Do 4dσ and 4fσ cross in LiH³⁺?

An electron in ℝ³ has H = −½Δ − 3/r_A − 1/r_B in atomic units, with A and B fixed R apart. In ξ = (r_A+r_B)/R and η = (r_B−r_A)/R, the level 4dσ has axial angular momentum m = 0, one node in ξ and 2 nodes in η, and 4fσ has m = 0, no node in ξ and 3 nodes in η (the names are those of the united atom). Are their energies E(R) ever equal?

Bounds are rounded outwards (lower ones down, upper ones up). The column "apart by at least" and the percentage come from the printed bounds.

4dσ starts from charge 4's 4d as −1/2 − (1/70)R². 2sσ, 3pσ and 4dσ never cross, so at large R they end at −9/8 (n = 2 on A), −1/2 (n = 3 on A) and −9/32 (n = 4 on A), 4dσ with parabolic numbers n₁ = 1, n₂ = 2. There it is about −9/32 − 1/R − 2/R².
4fσ starts from charge 4's 4f as −1/2 − 0.004762R². 1sσ, 2pσ, 3dσ and 4fσ never cross, so at large R they end at −9/2 (n = 1 on A), −9/8 (n = 2 on A), −1/2 (n = 1 on B) and −1/2 (n = 3 on A) (in a tie B's state is lower, as it feels the larger neighbour), 4fσ with parabolic numbers n₁ = 0, n₂ = 2. There it is about −1/2 − 1/R − 3/R².
These series put 4dσ lower at small R and 4fσ lower at large R.

With E = −2p²/R², 2r_Ar_B(H−E) is the sum of X = −∂(ξ²−1)∂ + p²(ξ²−1) − 4Rξ on ξ > 1 and Y = −∂(1−η²)∂ + p²(1−η²) − 2Rη on |η| < 1. 4dσ pairs X's second eigenvalue α with Y's third β, and 4fσ the lowest with the fourth. As α + β grows with p and vanishes at the level, a level is above a trial energy exactly when its α + β > 0 there. On Laguerre and Legendre series, X and Y are diagonal plus a sum of squares. Dropping the squares beyond a cut gives exact floors under α and β, and zeroing the coefficients beyond it gives ceilings.
At R = 2.5 and p = 1.32, 4dσ has α ≤ −7.8 and β ≤ 7.5, so α + β ≤ −0.3; 4fσ has α ≥ −12.8 and β ≥ 13.1, so α + β ≥ 0.3. So 4dσ < −2(1.32/2.5)² < 4fσ.
At R = 4 and p = 2.2, 4dσ has α ≥ −8.7 and β ≥ 9.7, so α + β ≥ 1; 4fσ has α ≤ −15.3 and β ≤ 15.1, so α + β ≤ −0.2. So 4fσ < −2(2.2/4)² < 4dσ.
Hence they cross between 2.5 and 4. At 4, cuts at N Laguerre and L Legendre terms give:
N | L | 4fσ | 4dσ | apart by at least | time
3 | 5 | [−0.732, −0.604] | [−0.576, −0.554] | 0.028 | 9 ms
3 | 7 | [−0.6312, −0.6279] | [−0.5599, −0.5568] | 0.068 | 10 ms
4 | 9 | [−0.6282, −0.6281] | [−0.5581, −0.5580] | 0.07 | 10 ms

Bisecting [2.5, 4], with cuts that enclose each level to 1/30 of their difference before rounding:
R | 4dσ | 4fσ | lower | N, L (each the larger of the two levels')
3 | [−0.582, −0.581] | [−0.564, −0.562] | 4dσ | 4, 7
3.5 | [−0.572, −0.571] | [−0.595, −0.593] | 4fσ | 4, 8
3.2 | [−0.5784, −0.5782] | [−0.5745, −0.5744] | 4dσ | 4, 8
3.4 | [−0.575, −0.574] | [−0.588, −0.587] | 4fσ | 4, 8
3.3 | [−0.5765, −0.5763] | [−0.5808, −0.5807] | 4fσ | 4, 8
3.25 | [−0.57734, −0.57733] | [−0.57756, −0.57754] | 4fσ | 5, 9
3.22 | [−0.5780, −0.5778] | [−0.5757, −0.5756] | 4dσ | 4, 8
3.24 | [−0.57753, −0.57751] | [−0.57693, −0.57692] | 4dσ | 4, 9
A crossing lies in [3.24, 3.25], a range of 0.31%. The product RE falls as R grows, by the virial theorem, so the energy there is between 3.25×(−0.57734)/3.24 ≥ −0.5792 and 3.24×(−0.57752)/3.25 ≤ −0.5757, using long cuts for 4dσ's floor at 3.25 and its ceiling at 3.24.

There, uncertified, 4dσ has kinetic energy 0.516, ⟨ξ⟩ = 1.89 and ⟨η⟩ = −0.33 in its eigenfunctions of X and Y, and 4fσ has 0.781, 1.81 and −0.13, so the slopes differ by 0.265/3.24 ≈ 0.082. Both have m = 0, yet the non-crossing rule fails, because α is a further conserved quantity: about −8.43 for 4dσ and −13.9 for 4fσ.

Since RE falls, on a stretch [x, y] the difference 4dσ − 4fσ is at least (y × 4dσ's floor at y − x × 4fσ's ceiling at x)/y:
on [5.7, 8], (5.7×0.7 − 8×0.44)/8 ≥ 0.0587;
on [4.6, 5.7], (4.6×0.66 − 5.7×0.51)/5.7 ≥ 0.0226;
on [4.09, 4.6], (4.09×0.63 − 4.6×0.54)/4.6 ≥ 0.0201;
on [4, 4.09], (4×0.628 − 4.09×0.556)/4.09 ≥ 0.0581.
That excludes a crossing from 4 to 8.